Choosing moments to bound the energy of a 12-site piece of the triangular lattice in the extended Hubbard model

The sites, with one orbital each, lie on a triangular grid:

 1   2       3   4
   5   6   7   8
 9      10
  11  12

The 17 nearest-neighbour bonds are 1–2, 3–4, 5–6–7–8, 11–12, 1–5, 2–5, 2–6, 3–7, 3–8, 4–8, 5–9, 6–10, 7–10, 9–11 and 10–12. The Hamiltonian is H = −t Σ hᵢⱼ + U Σ nᵢ↑nᵢ↓ + V Σ (nᵢ − 1)(nⱼ − 1), where hᵢⱼ = Σσ (c†ᵢσ cⱼσ + h.c.) hops along a bond. Here t = 1, U = 2 and V = 0.5 on the bonds, so energies are in units of t.

E₀ is the lowest energy of this finite lattice model with 14 electrons. Which of eight families of constraints raise a lower bound on it most cheaply?

Bounds are rounded outwards (lower ones down, upper ones up). Unless stated otherwise, gaps and percentages come from the printed numbers.

The one-electron levels are −3.152, −2.495, −1.610, −1.301, −0.246, 0.415, 0.663, 1, 1.194, 1.445, 1.950 and 2.136, so 14 free electrons close a shell below a gap of 0.337, at a total of −15.45. With the interaction, the best determinant found, which breaks spin symmetry with |n↑ − n↓| up to 0.56, gives E₀ ≤ −8.0783, and a Lanczos vector of spin 1 over 627,264 determinants gives E₀ ≤ −8.5071. Their difference, 0.4288, serves as the correlation energy.

A ground state makes the matrix ⟨A†B⟩ positive semidefinite for A, B in any list of operators, and has ⟨A†(Σnᵢ − 14)⟩ = 0, so the least ⟨H⟩ under these conditions is a lower bound. The first list has 1, cᵢσ, nᵢ, nᵢ↑nᵢ↓, cᵢ↑cᵢ↓, the spins Sᵢ and their adjoints. Averaging over spin rotations and the symmetry (3↔8) leaves 413 unknown moments, and the bound is −11.7152. No state has the optimal moments found. They make site 5 empty, single and double with probabilities p₀ = 0.0004, p₁ = 0.9307 and p₂ = 0.0689, for which Cauchy–Schwarz limits √(⟨h₁₅⟩² + ⟨h₂₅⟩² + ⟨h₅₆⟩² + ⟨h₅₉⟩²) to √(8p₁)(√p₀ + √p₂) = 0.77, yet they have √(0.842² + 0.543² + 0.635² + 1.309²) = 1.77.

At site 2 the equations of motion are
  [c₂↑, H] = −c₁↑ − c₅↑ − c₆↑ + 2n₂↓c₂↑ + φc₂↑,
  [n₂↓c₂↑, H] = 2n₂↓c₂↑ + φn₂↓c₂↑ − (n₂↓c₁↑ − S⁻₂c₁↓ + c†₁↓c₂↑c₂↓) − (n₂↓c₅↑ − S⁻₂c₅↓ + c†₅↓c₂↑c₂↓) − (n₂↓c₆↑ − S⁻₂c₆↓ + c†₆↓c₂↑c₂↓),
where φ = 0.5(n₁ − 1) + 0.5(n₅ − 1) + 0.5(n₆ − 1) is the potential of the other sites.
They suggest some of these eight candidates, each taken together with adjoints, spin-rotated images and i ↔ j:
- Hubbard operators: nᵢ↓cᵢ↑ on the 12 sites
- bond hops: c†ᵢσ cⱼσ′ on the 17 bonds
- spin-dressed electrons: Sᶻᵢcⱼ↑ + S⁻ᵢcⱼ↓ on the 17 bonds
- pair-dressed holes: c†ⱼ↓cᵢ↑cᵢ↓ on the 17 bonds
- electron triples: cᵢ↑cᵢ↓cⱼ↑ on the 17 bonds
- distant spin dressings: Sᶻᵢcₖ↑ + S⁻ᵢcₖ↓ on the 18 pairs i, k two bonds apart
- two-site density matrices: ρ ⪰ 0 on the 17 bonds
- stationarity conditions: ⟨[H, A†B]⟩ = 0, true of any eigenstate, for A and B of the form cᵢ↑ or nᵢ↓cᵢ↑

Each round tries every candidate left. The table gives the share of the remaining gap that it closes, and in brackets the moments that it adds. Of those that close at least 2% and a third of the round's largest share, the best per added moment is kept. A row ends when its family is kept, and too large means over 3500 moments. Nothing tried in round 6 reaches 2%, so we stop there. Figures for sets whose bounds aren't printed use unrounded values.

candidate | round 1 | round 2 | round 3 | round 4 | round 5 | round 6
Hubbard operators | 41% (167) | 41% (123)
bond hops | 66% (792) | 57% (763) | 43% (763)
spin-dressed electrons | 0% (688) | 15% (644) | 15% (886) | 31% (809)
pair-dressed holes | 18% (645) | 9% (616) | 3% (882) | 9% (809) | too large | too large
electron triples | 1% (513) | 1% (483) | <0.1% (483) | 2% (427) | 5% (410)
distant spin dressings | 0% (794) | 1% (794) | 6% (1020) | 14% (928) | too large | too large
two-site density matrices | 23% (44)
stationarity conditions | 0% (221) | 0% (221) | 0% (221) | 0.4% (206) | 0.2% (206) | 0.5% (206)

round | added | moments | largest block | seconds for the kept set | E₀ ≥ | gap/correlation energy
1 | two-site density matrices | 457 | 22 | 0.3 | −10.9817 | 577%
2 | Hubbard operators | 580 | 22 | 0.3 | −9.9648 | 340%
3 | bond hops | 1343 | 51 | 1.4 | −9.3347 | 193%
4 | spin-dressed electrons | 2152 | 51 | 5.0 | −9.0821 | 134%
5 | electron triples | 2562 | 51 | 6.8 | −9.0530 | 127%

The spin-dressed electrons work together with the two-site density matrices: they raise the bound by under 0.001 in round 1, but by 0.362 in round 2. Leaving one family out of the final set multiplies its gap by 1.06 (two-site density matrices), 1.49 (Hubbard operators), 2.2 (bond hops), 1.49 (spin-dressed electrons) and 1.05 (electron triples).

Here are some uncertified moments of the optima found, beside the symmetry-averaged trial state's. Spin correlations are left out where the energy needn't fix them yet.

moment | round 1 | round 2 | round 5 | trial state
⟨n₁⟩ | 1.359 | 1.340 | 1.312 | 1.381
⟨n₂⟩ | 1.132 | 1.143 | 1.114 | 1.060
⟨n₃⟩ | 1.039 | 1.033 | 1.115 | 1.167
⟨n₄⟩ | 1.388 | 1.327 | 1.287 | 1.323
⟨n₅⟩ | 0.968 | 0.955 | 0.994 | 0.927
⟨n₁↑n₁↓⟩ | 0.360 | 0.387 | 0.352 | 0.426
⟨n₂↑n₂↓⟩ | 0.153 | 0.227 | 0.228 | 0.224
⟨n₃↑n₃↓⟩ | 0.078 | 0.167 | 0.216 | 0.247
⟨n₄↑n₄↓⟩ | 0.391 | 0.376 | 0.334 | 0.379
⟨n₅↑n₅↓⟩ | 0.066 | 0.179 | 0.201 | 0.181
⟨h₁₂⟩ | 0.812 | 0.840 | 0.859 | 0.852
⟨h₁₅⟩ | 0.891 | 0.889 | 0.842 | 0.815
⟨h₂₅⟩ | 0.637 | 0.592 | 0.569 | 0.699
⟨h₂₆⟩ | 0.990 | 1.011 | 0.941 | 0.994
⟨h₃₄⟩ | 0.803 | 0.847 | 0.849 | 0.865
⟨S₁·S₂⟩ | – | – | −0.095 | −0.069
⟨S₁·S₅⟩ | – | – | −0.090 | −0.072
⟨S₂·S₅⟩ | – | – | −0.006 | −0.033
⟨S₂·S₆⟩ | – | – | −0.123 | −0.126

The mean occupations per one-electron orbital, each rounded on its own, are:

level | round 1 | round 2 | round 5 | trial state
−3.152 | 1.999 | 1.998 | 1.989 | 1.991
−2.495 | 1.998 | 1.996 | 1.981 | 1.988
−1.610 | 1.997 | 1.998 | 1.982 | 1.977
−1.301 | 1.998 | 1.997 | 1.981 | 1.974
−0.246 | 1.996 | 1.981 | 1.945 | 1.955
0.415 | 1.999 | 1.796 | 1.666 | 1.867
0.663 | 1.346 | 1.378 | 1.317 | 1.019
1.000 | 0.647 | 0.676 | 0.867 | 1.000
1.194 | 0.006 | 0.089 | 0.126 | 0.091
1.445 | 0.010 | 0.056 | 0.077 | 0.057
1.950 | 0.002 | 0.021 | 0.037 | 0.043
2.136 | 0.001 | 0.013 | 0.031 | 0.037

With the multipliers checked in interval arithmetic, the families kept give −9.0530 ≤ E₀ ≤ −8.5071. For other values of V, here is the bracket with the first list and Hubbard operators, and the share of it that one more family closes.

V | 0 | 0.25 | 1 | 2
E₀ ≤ | −7.840 | −8.148 | −9.422 | −13.120
E₀ ≥ | −8.866 | −9.583 | −12.504 | −19.040
bond hops | 18% | 42% | 67% | 63%
spin-dressed electrons | 58% | 32% | 5% | 4%
pair-dressed holes | 7% | 9% | 5% | 3%
electron triples | 0% | 15% | 8% | 12%
distant spin dressings | 18% | 10% | 1% | 1%
two-site density matrices | 16% | 23% | 22% | 20%
stationarity conditions | 1% | 0% | 0% | 0%